Two-electron density-matrix bounds for NaNC with Na–N at 3 Å, (8e, 10o)

The model geometry is linear, with these bond lengths in Å: Na–N 2.10; C–N 1.18. From there Na–N is set to 3 Å, the pieces moving rigidly. H is the Coulomb Hamiltonian of 8 electrons in the 10 natural orbitals of a ¹A₁ CASSCF/cc-pVDZ solution, with 8 inner orbitals (6 a₁, 1 b₁, 1 b₂) kept full. This finite model is defined by its integrals in double precision, and its lower bounds say nothing about the continuum.

Orbitals (C2v labels; main atomic weights; outer means beyond the valence shells):
1 (a₁): σ(Na–N); N 2p 54%, N 2s 31%
2 (a₁): σ on C; C 2s 51%, C 2p 40%
3 (b₁), 4 (b₂): π(C–N); N 2p 62%, C 2p 37%
5 (b₁), 6 (b₂): π*(C–N); C 2p 61%, N 2p 38%
7 (a₁): partly outer σ
8 (a₁): outer σ
9 (b₁), 10 (b₂): outer N pπ

The determinant Φ with occupations |2222000000⟩ lies at −254.1430 hartree. E is H's lowest singlet eigenvalue, in millihartree (mEh) from there, and −E will be called the correlation energy. How closely does each positivity condition bound E, and what does it forbid?

Energy bounds are rounded outwards (lower ones down, upper ones up). The gaps and percentages that follow come from the printed numbers, and are rounded down where marked ≥.

⟨H⟩ is linear in the one- and two-electron density matrices (the moments), so its minimum under conditions that every state obeys is a lower bound, here certified in interval arithmetic. The minimizing moments are called the optimum. With annihilators a, occupations n = a†a and their total N, ⟨B†B⟩ ≥ 0 for any linear combination B of monomials aa (D), a†a† (Q) or a†a (G). For aaa (T1) or a†aa (T2), the three-electron terms cancel in ⟨B†B + BB†⟩ ≥ 0. The moments are spin-invariant, and obey the sum rules ⟨X(N − 8)⟩ = ⟨XS_z⟩ = 0 for X = 1 or a†a. So the 8 electrons form 10 singlet and 18 triplet pairs, and the 12 holes 21 and 45. The 755 distinct moments fill blocks of these sizes.
operators | A₁ | A₂ | B₁ | B₂
D, Q, spin 0 | 22 | 9 | 12 | 12
D, Q, spin 1 | 12 | 9 | 12 | 12
G, spin 0 | 34 | 18 | 24 | 24
G, spin 1 | 34 | 18 | 24 | 24
T1, spin 1/2 | 92 | 72 | 83 | 83
T1, spin 3/2 | 28 | 36 | 28 | 28
T2, spin 1/2 | 280 | 216 | 252 | 252
T2, spin 3/2 | 120 | 108 | 111 | 111

H couples Φ by V = 228 mEh to a function with occupations |2211110000⟩ that lies Δ = 1211 above it, so those two alone reach about Δ/2 − √(V² + Δ²/4) = −42. Full CI (3,588 ¹A₁ functions) gives a state Ψ with the leading weights |2222000000⟩ 0.913, |2211110000⟩ 0.017, |2202200000⟩ 0.012, |2220020000⟩ 0.012, |0222002000⟩ 0.0048, |2022200000⟩ 0.0042 and occupations 1.972, 1.960, 1.943, 1.943, 0.064, 0.064, 0.027, 0.014, 0.007, 0.007. Ψ proves E ≤ −149.095 and is numerically exact, so a lower bound's gap to that is its own slack. Among cheaper upper bounds, CISD (97 functions) gives −135.4, CISDT (473 functions) gives −139.9 and CISDTQ (1,435 functions) gives −148.44.

In the ladder, Pauli caps each spin orbital at one electron. An eigenvalue is the least value of a condition's mean square over B with coefficients of norm 1, and the last column has those below −10⁻⁵ of the next two conditions, at each optimum.
conditions | E ≥ | gap | gap over −E | seconds | eigenvalues
D | −4757 | 4607.905 | 3091% | 0.2 | Q −3.0, G −12
D+Pauli | −3514 | 3364.905 | 2257% | 0.3 | Q −1.0, G −4.2
DQ | −1139 | 989.905 | 664% | 0.2 | G −2.4, T1 −0.47
DG | −177.9 | 28.805 | 19% | 0.3 | Q −0.053, T1 −0.053
DQG | −169.2 | 20.105 | 13% | 0.4 | T1 −0.013, T2 −0.020
DQG+T1 | −160.68 | 11.585 | 7.8% | 0.9 | T2 −0.0044
DQG+T2 | −149.871 | 0.776 | 0.52% | 7.3 | –
DQG+T1+T2 | −149.871 | 0.776 | 0.52% | 7.9 | –

D alone lets orbital 2 [σ on C] hold 3.63 electrons, and Pauli closes 27% of the D gap.

The D+Pauli optimum violates Q, for example on orbitals 1 [σ(Na–N)] and 2 [σ on C]. For B = a†₁↑a†₂↑, B†B = (1−n₁↑)(1−n₂↑) = 1 − n₁↑ − n₂↑ + n₁↑n₂↑ has the rounded mean 0.000 in Ψ, but −0.760 in that optimum. In all, Q closes 71% of the D+Pauli gap. Imposing this inequality alone gives E ≥ −3497, or 0.7% of the gain from Q. All of Q on these 2 orbitals gives E ≥ −2951, or 24% of that gain.

The DQ optimum violates G, for example on orbitals 1 [σ(Na–N)], 2 [σ on C] and 8 [outer σ]. Take B₁ = a†₁↑a₂↓ and B₂ = a†₁↑a₈↓.
rounded mean of | Ψ | DQ
B₁†B₁ = (1−n₁↑)n₂↓ = n₂↓ − n₁↑n₂↓ | 0.013 | −0.028
B₂†B₂ = (1−n₁↑)n₈↓ = n₈↓ − n₁↑n₈↓ | 0.001 | −0.047
B₁†B₂ = (1 − n₁↑)a†₂↓a₈↓ | 0.000 | −0.292
The last column's −0.047 for B₂ is already impossible, and the cross term makes it worse. For B = B₁ + B₂, ⟨B†B⟩ = −0.028 − 0.047 − 2×0.292 = −0.659, against 0.014 in Ψ. In all, G closes 98% of the DQ gap. Imposing this 2×2 block alone gives E ≥ −1127, or 1.2% of the gain from G. All of G on these 3 orbitals gives E ≥ −1120, or 2.0% of that gain.

The DG optimum violates Q, for example on orbitals 3 [π(C–N)] and 5 [π*(C–N)]. Take B₁ = a†₅↑a†₅↓ and B₂ = a†₃↑a†₃↓.
rounded mean of | Ψ | DG
B₁†B₁ = (1−n₅↑)(1−n₅↓) = 1 − n₅↑ − n₅↓ + n₅↑n₅↓ | 0.954 | 0.952
B₂†B₂ = (1−n₃↑)(1−n₃↓) = 1 − n₃↑ − n₃↓ + n₃↑n₃↓ | 0.014 | 0.015
B₁†B₂ = a₅↓a₅↑a†₃↑a†₃↓ = a†₃↑a†₃↓a₅↓a₅↑ | −0.109 | −0.139
In the last column the cross term's size exceeds the Cauchy–Schwarz limit √(0.952×0.015) = 0.119. For B = B₁ + 6B₂, ⟨B†B⟩ = 0.952 + 36×0.015 − 12×0.139 = −0.176, against 0.150 in Ψ. In all, Q closes 30% of the DG gap. Imposing this 2×2 block alone gains next to nothing. All of Q on these 2 orbitals gains next to nothing.

The DQG optimum violates T1, for example on orbitals 2 [σ on C], 3 [π(C–N)] and 5 [π*(C–N)]. Take B₁ = a₅↑a₂↓a₂↑ and B₂ = a₅↑a₃↓a₃↑ (braces are anticommutators).
rounded mean of | Ψ | DQG
{B₁†, B₁} = n₂↑n₂↓n₅↑ + (1−n₂↑)(1−n₂↓)(1−n₅↑) = 1 − n₂↑ − n₂↓ − n₅↑ + n₂↑n₂↓ + n₂↑n₅↑ + n₂↓n₅↑ | 0.0340 | 0.0289
{B₂†, B₂} = n₃↑n₃↓n₅↑ + (1−n₃↑)(1−n₃↓)(1−n₅↑) | 0.0067 | 0.0007
{B₁†, B₂} = [n₅↑ + (1−n₅↑)]a†₂↑a†₂↓a₃↓a₃↑ = a†₂↑a†₂↓a₃↓a₃↑ | 0.0081 | 0.0099
In the last column the cross term's size exceeds the Cauchy–Schwarz limit √(0.0289×0.0007) = 0.0045. For B = B₁ − 2B₂, ⟨B†B + BB†⟩ = 0.0289 + 4×0.0007 − 4×0.0099 = −0.0079, against 0.0284 in Ψ. In all, T1 closes 42% of the DQG gap. Imposing this 2×2 block alone gains next to nothing. All of T1 on these 3 orbitals gains next to nothing.

The DQG optimum violates T2, for example on orbitals 4 [π(C–N)] and 5, 6 [π*(C–N)]. Take B₁ = a†₅↓a₆↑a₄↓ and B₂ = a†₅↑a₆↑a₄↑.
rounded mean of | Ψ | DQG
{B₁†, B₁} = n₄↓(1−n₅↓)n₆↑ + (1−n₄↓)n₅↓(1−n₆↑) = n₅↓ − n₄↓n₅↓ + n₄↓n₆↑ − n₅↓n₆↑ | 0.0151 | 0.0059
{B₂†, B₂} = n₄↑(1−n₅↑)n₆↑ + (1−n₄↑)n₅↑(1−n₆↑) | 0.0073 | 0.0004
{B₁†, B₂} = −[n₆↑ + (1−n₆↑)]a†₄↓a†₅↑a₅↓a₄↑ = −a†₄↓a†₅↑a₅↓a₄↑ | −0.0023 | −0.0056
In the last column the cross term's size exceeds the Cauchy–Schwarz limit √(0.0059×0.0004) = 0.0015. For B = B₁ + B₂, ⟨B†B + BB†⟩ = 0.0059 + 0.0004 − 2×0.0056 = −0.0049, against 0.0178 in Ψ. In all, T2 closes 96% of the DQG gap. Imposing this 2×2 block alone gives E ≥ −169.08, or 0.6% of the gain from T2. All of T2 on these 3 orbitals gives E ≥ −168.85, or 1.8% of that gain.

The DQG+T1 optimum violates T2, for example on orbitals 2 [σ on C], 7 [partly outer σ] and 8 [outer σ]. Take B₁ = a†₂↓a₈↑a₂↑ and B₂ = a†₂↓a₇↑a₂↑.
rounded mean of | Ψ | DQG+T1
{B₁†, B₁} = n₂↑(1−n₂↓)n₈↑ + (1−n₂↑)n₂↓(1−n₈↑) = n₂↓ − n₂↑n₂↓ + n₂↑n₈↑ − n₂↓n₈↑ | 0.0032 | 0.0018
{B₂†, B₂} = n₂↑(1−n₂↓)n₇↑ + (1−n₂↑)n₂↓(1−n₇↑) | 0.0032 | 0.0013
{B₁†, B₂} = [n₂↑(1−n₂↓) − (1−n₂↑)n₂↓]a†₈↑a₇↑ = (n₂↑ − n₂↓)a†₈↑a₇↑ | −0.0018 | −0.0020
In the last column the cross term's size exceeds the Cauchy–Schwarz limit √(0.0018×0.0013) = 0.0015. For B = B₁ + B₂, ⟨B†B + BB†⟩ = 0.0018 + 0.0013 − 2×0.0020 = −0.0009, against 0.0028 in Ψ. In all, T2 closes 93% of the DQG+T1 gap. Imposing this 2×2 block alone gives E ≥ −160.66, or 0.2% of the gain from T2. All of T2 on these 3 orbitals gives E ≥ −160.64, or 0.4% of that gain.

The optima's moments, here and above, are uncertified. In this selection, n with no arrow counts both spins, and S is an orbital's spin.
rounded mean of | Ψ | DQG+T1+T2 | DQG+T1 | DQG | DQ
n₁ | 1.972 | 1.972 | 1.967 | 1.965 | 1.160
n₂ | 1.960 | 1.959 | 1.955 | 1.951 | 1.073
n₃, n₄ | 1.943 | 1.942 | 1.934 | 1.931 | 1.291
n₅, n₆ | 0.064 | 0.065 | 0.073 | 0.073 | 0.687
n₇ | 0.027 | 0.028 | 0.034 | 0.040 | 0.936
n₈ | 0.014 | 0.014 | 0.015 | 0.016 | 0.639
n₉, n₁₀ | 0.007 | 0.007 | 0.008 | 0.010 | 0.118
a†₅↑a†₅↓a₃↓a₃↑ | −0.109 | −0.110 | −0.120 | −0.121 | −0.403
a†₇↑a†₇↓a₁↓a₁↑ | −0.072 | −0.072 | −0.079 | −0.092 | 0.069
a†₅↑a†₅↓a₂↓a₂↑ | −0.064 | −0.064 | −0.069 | −0.081 | −0.164
S₃·S₅ | −0.017 | −0.016 | −0.017 | −0.016 | −0.035
S₃·S₄ | −0.005 | −0.006 | −0.009 | −0.013 | 0.039

So −149.871 ≤ E ≤ −149.095. CISD provably holds at least 135.4/169.2 ≥ 80.0% of the correlation energy by DQG, and 135.4/149.871 ≥ 90.3% by DQG+T1+T2.